Testing whether energies add for a rounded linear potential in two dimensions

(a) A particle in two dimensions has H = −∇² + V with V = 2√(1 + r²) − 10/√(1 + r²) (ħ²/2m = 1). E₀ is its lowest energy. The ground state has no node, so work among radial states. Here ∇²ψ = ψ″ + ψ′/r, with weight r. Put y = 1/√(1 + r²) ∈ (0, 1], so that y′ = −ry³, r² = 1/y² − 1 and V = 2/y − 10y. Let e₁ and e₂ be the corresponding energies with V replaced by V₁ = 2/y and by V₂ = −10y. Prove or refute the claim E₀ ≥ e₁ + e₂.
(b) A particle in two dimensions has H = −∇² + V with V = 2√(1 + r²) − 10/√(1 + r²) (ħ²/2m = 1). E₀ is its lowest energy with angular momentum ℓ = 2. Writing ψ = r²e^(2iθ)f(r) makes f a radial function in 6 dimensions, with ∇²f = f″ + 5f′/r and weight r⁵. Put y = 1/√(1 + r²) ∈ (0, 1], so that y′ = −ry³, r² = 1/y² − 1 and V = 2/y − 10y. Let e₁ and e₂ be the corresponding energies with V replaced by V₁ = 2/y and by V₂ = −10y. Prove or refute the claim E₀ ≥ e₁ + e₂.
(c) A particle in two dimensions has H = −∇² + V with V = 2√(1 + r²) − 10/√(1 + r²) (ħ²/2m = 1). E₀ is its lowest energy with angular momentum ℓ = 3. Writing ψ = r³e^(3iθ)f(r) makes f a radial function in 8 dimensions, with ∇²f = f″ + 7f′/r and weight r⁷. Put y = 1/√(1 + r²) ∈ (0, 1], so that y′ = −ry³, r² = 1/y² − 1 and V = 2/y − 10y. Let e₁ and e₂ be the corresponding energies with V replaced by V₁ = 2/y and by V₂ = −10y. Prove or refute the claim E₀ ≥ e₁ + e₂.

Bounds are rounded outwards (lower ones down, upper ones up). Percentages and bounds on e₁ + e₂ come from the rounded numbers as printed.

(a) Adding the two Hamiltonians counts the kinetic energy twice, so the claim is not automatic. For real W(r), integrating ‖ψ′ + Wψ‖² by parts gives H = A†A + U, with A = d/dr + W and U = V + div W − W², where div W = W′ + W/r. As A†A ≥ 0, H ≥ inf U, and a number lies under U if the difference can be written with no negative term.

For V₁. With W = ary, U = 2/y − a² + ay + a²y² + ay³, and inf U is largest near a = 1.03. For W = ry,
  div W = y + y³ and W² = 1 − y²
  U = 2/y − 1 + y + y² + y³
  y(U − 27/8) = 2 − 35y/8 + y² + y³ + y⁴ = (y − 3/4)²(79/80 + 5y/2 + y²) + (16/5)(y − 43/64)² ≥ 0
so e₁ ≥ 27/8 > 3.37.

For V₂. With W = ary, U = −a² + (a − 10)y + a²y² + ay³, and inf U is largest near a = 1.76. For W = 5ry/3,
  div W = 5y/3 + 5y³/3 and W² = 25/9 − 25y²/9
  U = −25/9 − 25y/3 + 25y²/9 + 5y³/3
  U + 41/6 = 73/18 − 25y/3 + 25y²/9 + 5y³/3 = (y − 17/20)²(101/18 + 5y/3) + 11/7200 + y/720 ≥ 0
so e₂ ≥ −41/6 > −6.84.

For V. Take ψ = φ = y⁴, so that ψ′/φ = −4ry². Averaging over the normalized φ², ⟨yⁿ⁺²⟩/⟨yⁿ⟩ = (n + 6)/(n + 8) and ⟨y⟩ = 6/7 (a ratio of beta functions), so ⟨1/y⟩ = 6/5, ⟨y⟩ = 6/7, ⟨y²⟩ = 3/4 and ⟨y⁴⟩ = 3/5. Then
  kinetic = ⟨16y² − 16y⁴⟩ = 12 − 48/5 = 12/5
  potential = ⟨2/y − 10y⟩ = 12/5 − 60/7 = −216/35
and E₀ ≤ 12/5 − 216/35 = −132/35 < −3.77.

So E₀ ≤ −3.77 < −3.47 ≤ e₁ + e₂, and the claim is false. Numerically (uncertified) e₁ ≈ 3.703, e₂ ≈ −6.651 and E₀ ≈ −4.084, so the sum is off by 29% of the zero-point energy (3.92).

(b) For real W(r), integrating ‖f′ + Wf‖² by parts gives H = A†A + U, with A = d/dr + W and U = V + div W − W², where div W = W′ + 5W/r.

For V₁. With W = ary, U = 2/y − a² + 5ay + a²y² + ay³, and inf U is largest near a = 1.45. For W = 3ry/2,
  div W = 15y/2 + 3y³/2 and W² = 9/4 − 9y²/4
  U = 2/y − 9/4 + 15y/2 + 9y²/4 + 3y³/2
  y(U − 49/8) = 2 − 67y/8 + 15y²/2 + 9y³/4 + 3y⁴/2 = (y − 1/2)²(71/64 + 15y/4 + 3y²/2) + (625/64)(y − 21/50)² ≥ 0
so e₁ ≥ 49/8 > 6.12.

For V₂. With W = ary, U = −a² + (5a − 10)y + a²y² + ay³, and inf U is largest near a = 1.45. For W = 3ry/2,
  div W = 15y/2 + 3y³/2 and W² = 9/4 − 9y²/4
  U = −9/4 − 5y/2 + 9y²/4 + 3y³/2
  U + 14/5 = 11/20 − 5y/2 + 9y²/4 + 3y³/2 = (y − 1/3)²(7/16 + 3y/2) + (45/16)(y − 19/45)² ≥ 0
so e₂ ≥ −14/5 = −2.8.

For V. Take f = φ = y⁵, so that f′/φ = −5ry². Averaging over the normalized φ², ⟨yⁿ⁺²⟩/⟨yⁿ⟩ = (n + 4)/(n + 10) and ⟨y⟩ = 64/105 (a ratio of beta functions), so ⟨1/y⟩ = 64/35, ⟨y⟩ = 64/105, ⟨y²⟩ = 2/5 and ⟨y⁴⟩ = 1/5. Then
  kinetic = ⟨25y² − 25y⁴⟩ = 10 − 5 = 5
  potential = ⟨2/y − 10y⟩ = 128/35 − 128/21 = −256/105
and E₀ ≤ 5 − 256/105 = 269/105 < 2.57.

So E₀ ≤ 2.57 < 3.32 ≤ e₁ + e₂, and the claim is false. Numerically (uncertified) e₁ ≈ 6.557, e₂ ≈ −2.712 and E₀ ≈ 1.525, so the sum is off by 24% of the height above the bottom of the well (9.53).

(c) For real W(r), integrating ‖f′ + Wf‖² by parts gives H = A†A + U, with A = d/dr + W and U = V + div W − W², where div W = W′ + 7W/r.

For V₁. With W = ary, U = 2/y − a² + 7ay + a²y² + ay³, and inf U is largest near a = 1.59. For W = 3ry/2,
  div W = 21y/2 + 3y³/2 and W² = 9/4 − 9y²/4
  U = 2/y − 9/4 + 21y/2 + 9y²/4 + 3y³/2
  y(U − 59/8) = 2 − 77y/8 + 21y²/2 + 9y³/4 + 3y⁴/2 = y(y − 1/3)²(13/4 + 3y/2) + (25/2)(y − 2/5)² + y/72 ≥ 0
so e₁ ≥ 59/8 > 7.37.

For V₂. With W = ary, U = −a² + (7a − 10)y + a²y² + ay³, and inf U is largest near a = 1.24. For W = 5ry/4,
  div W = 35y/4 + 5y³/4 and W² = 25/16 − 25y²/16
  U = −25/16 − 5y/4 + 25y²/16 + 5y³/4
  U + 113/64 = 13/64 − 5y/4 + 25y²/16 + 5y³/4 = (y − 3/10)²(9/4 + 5y/4) + (1/16)(y − 1/10)² ≥ 0
so e₂ ≥ −113/64 > −1.77.

For V. Take f = φ = y^(11/2), so that f′/φ = −11ry²/2. Averaging over the normalized φ², ⟨yⁿ⁺²⟩/⟨yⁿ⟩ = (n + 3)/(n + 11) and ⟨y⟩ = 63/128 (a ratio of beta functions), so ⟨1/y⟩ = 315/128, ⟨y⟩ = 63/128, ⟨y²⟩ = 3/11 and ⟨y⁴⟩ = 15/143. Then
  kinetic = ⟨121y²/4 − 121y⁴/4⟩ = 33/4 − 165/52 = 66/13
  potential = ⟨2/y − 10y⟩ = 315/64 − 315/64 = 0
and E₀ ≤ 66/13 < 5.08.

So E₀ ≤ 5.08 < 5.60 ≤ e₁ + e₂, and the claim is false. Numerically (uncertified) e₁ ≈ 7.805, e₂ ≈ −1.736 and E₀ ≈ 3.580, so the sum is off by 21% of the height above the bottom of the well (11.6).